The spin population of Mg in quartet MgSi⁺ from energy bounds alone

MgSi⁺ has a bond of 2.47 Å, with z pointing from Mg to Si. Ĥ is the Coulomb Hamiltonian of 5 electrons (20 more are frozen) in 8 orbitals: 7σ² 8σ¹ 3π² of Hartree–Fock (ROHF) in cc-pVTZ, and the 4 virtual combinations closest to the ANO-RCC-MB space. Its rounded integrals define a finite-basis problem, not the continuum one. Energies are in mEh, with totals counted from E(ROHF) = −488.234 Eh. The spin-averaged Fock levels are 7σ −734 (74% on Si), 8σ −368 (64% on Si), 3π −285 (88% on Si), 9σ −193 (78% on Mg), 4π −98 (88% on Mg) and 10σ 55 (60% on Mg). Percentages are uncertified weights of orbitals on atoms and, below, of vectors in excitations i → a of the ROHF determinant (only the largest are listed).

ψ is the lowest of 144 ⁴A₂ states (in C₂v), and A is the spin population of Mg, n↑ − n↓ on that atom for the largest S_z. Operators are projected on these states. Atomic orbitals are the valence ANO-RCC-MB functions, projected on the active orbitals and Löwdin-orthogonalized. Enclose ⟨A⟩ in ψ from the concavity of the lowest energy of Ĥ + λA, using a sharp floor under the second level and these trial states, found anew at each λ in fixed orbitals: Ritz vectors in the Hartree–Fock determinant's Krylov spaces. Bounds are rounded outwards. Widths are taken from the printed bounds; other table entries, intermediate steps and diagnostics use unrounded values.

As exceptions, the worked example's bounds on ⟨A⟩, its δ, each λ* and ratios quoted in the text come from the printed numbers. The Ritz bound U is rounded up, and Temple's L down.

Shell by shell, ROHF gives 0.3585 (8σ) + 2×0.1222 (3π) ≈ 0.603. A's spectrum lies between A₋ = −1 and A₊ = 4. With ψ as a trial state, the lowest ⁴A₂ level of Ĥ + λ(A − 0.6) obeys E₀(λ) ≤ E₀(0) + λ(⟨A⟩ − 0.6). So ⟨A⟩ is enclosed by a Ritz bound U ≥ E₀(0) and Temple's L = E − σ²/(β − E) ≤ E₀(±λ), where E and σ are a trial state's mean energy and spread. β is the second level (at λ = 0, 73% 8σ → 9σ) rounded down, and is proved by an untimed Cholesky factorization after lifting the lowest state. λ is in mEh.

Krylov 6 (6 functions) has U = −25.051. At λ = 10, L = −24.3003 − 7.0581²/(81 + 24.3003) ≈ −24.774, so ⟨A⟩ ≥ 0.6 + (−24.774 + 25.051)/10 ≈ 0.62. At λ = −10, L = −26.5387 − 11.015²/(79 + 26.5387) ≈ −27.689, so ⟨A⟩ ≤ 0.6 + (−25.051 + 27.689)/10 ≈ 0.87.
λ | E | σ | β | L | ⟨A⟩
−50 | −40.135 | 17.9 | 63 | −43.252 | ≤ 0.97
−20 | −28.803 | 13.8 | 76 | −30.625 | ≤ 0.88
−10 | −26.539 | 11.0 | 79 | −27.689 | ≤ 0.87
−5 | −25.700 | 9.55 | 80 | −26.562 | ≤ 0.91
−2 | −25.288 | 8.73 | 80 | −26.013 | ≤ 1.09
0 | −25.051 | 8.25 | 81 | −25.693 | –
2 | −24.844 | 7.83 | 81 | −25.423 | ≥ 0.41
5 | −24.587 | 7.34 | 81 | −25.098 | ≥ 0.59
10 | −24.300 | 7.06 | 81 | −24.774 | ≥ 0.62
20 | −24.250 | 8.76 | 80 | −24.986 | ≥ 0.60
50 | −28.703 | 22.2 | 75 | −33.456 | ≥ 0.43

Summed over excited states, the uncertified curvature −E₀″(0) is χ = 2×0.387²/106 (73% 8σ → 9σ) + 2×0.493²/128 (53% 3π → 4π) + 2×0.234²/198 (31% 3π → 4π) + 2×0.181²/325 (50% 8σ → 10σ) + … ≈ 0.00807. If the uncertainty δ = U − L(0) = 0.642 and χ stayed constant, ±λ would give a width of 2δ/λ + χλ, which is least, 0.20, at λ* = √(1.284/0.00807) ≈ 13. Of the actual 0.25, rounding aside, about 55% comes from the errors of L, 34% from curvature and the rest from the error of U. Upper bounds E cannot replace L: doing so at λ = ±1 would claim [0.7074, 0.7147], and miss the true 0.7193.

For each trial space, trying round λ in a range set by λ*, the excitation gap and A's spread, and with the width in units of 0.116, the distance from ROHF's 0.603 to the uncertified true 0.719:
trial | dimension | ms each | δ | λ* | best λ tried | lower | upper | width
ROHF | 1 | <0.1 | 180 | 210 | 100, −50 | A₋ | A₊ | 43
Krylov 2 | 2 | 0.2 | 27 | 82 | ±50 | −0.2 | 1.7 | 16
Krylov 4 | 4 | 0.4 | 3.3 | 29 | ±20 | 0.48 | 1.08 | 5.2
Krylov 6 | 6 | 0.5 | 0.64 | 13 | ±10 | 0.62 | 0.87 | 2.2
Krylov 8 | 8 | 0.6 | 0.12 | 5.5 | ±5 | 0.679 | 0.770 | 0.78
Krylov 12 | 12 | 0.8 | 0.0049 | 1.1 | ±1 | 0.710 | 0.729 | 0.16
Krylov 16 | 16 | 1 | 3.5×10⁻⁵ | 0.093 | ±0.1 | 0.7185 | 0.7201 | 0.014

From Krylov 6 to Krylov 16, δ shrinks 18000-fold and the width 160-fold. The ROHF value, 0.60291, is first excluded by Krylov 6, and Krylov 16 proves that correlation in this space raises ⟨A⟩ by 0.1155 to 0.1172. ⟨A⟩ is positive, as Krylov 4 is the first to prove. Of the uncertified shift, 0.116, changes of spin occupation (chiefly 7σ +0.025, 8σ −0.047, 3π −0.038, 9σ +0.020 and 4π +0.035) supply 0.034. The other 0.082 is off-diagonal, A_pq times the spin density matrix, with its largest terms from 3π–4π (4×0.328×0.0386 ≈ 0.051), 7σ–10σ (2×0.373×0.0265 ≈ 0.020) and 8σ–9σ (2×0.351×0.0240 ≈ 0.017).

Varying Mg–Si, with new orbitals, Krylov 16 gives:
Mg–Si | ROHF value | β − U | δ | λ | lower | upper
2.10 Å | 0.5 | 124 | 5.0×10⁻⁵ | ±0.1 | 0.6341 | 0.6358
2.47 Å | 0.6 | 106 | 3.5×10⁻⁵ | ±0.1 | 0.7185 | 0.7201
2.90 Å | 0.91 | 91 | 0.00029 | ±0.2 | 0.8910 | 0.8954
3.30 Å | 0.99 | 90 | 0.00015 | ±0.2 | 0.9861 | 0.9884
4.00 Å | 1.01 | 98 | 9.9×10⁻⁶ | ±0.2 | 1.00807 | 1.00833

So ⟨A⟩ rises at each step from 2.10 Å to 4.00 Å.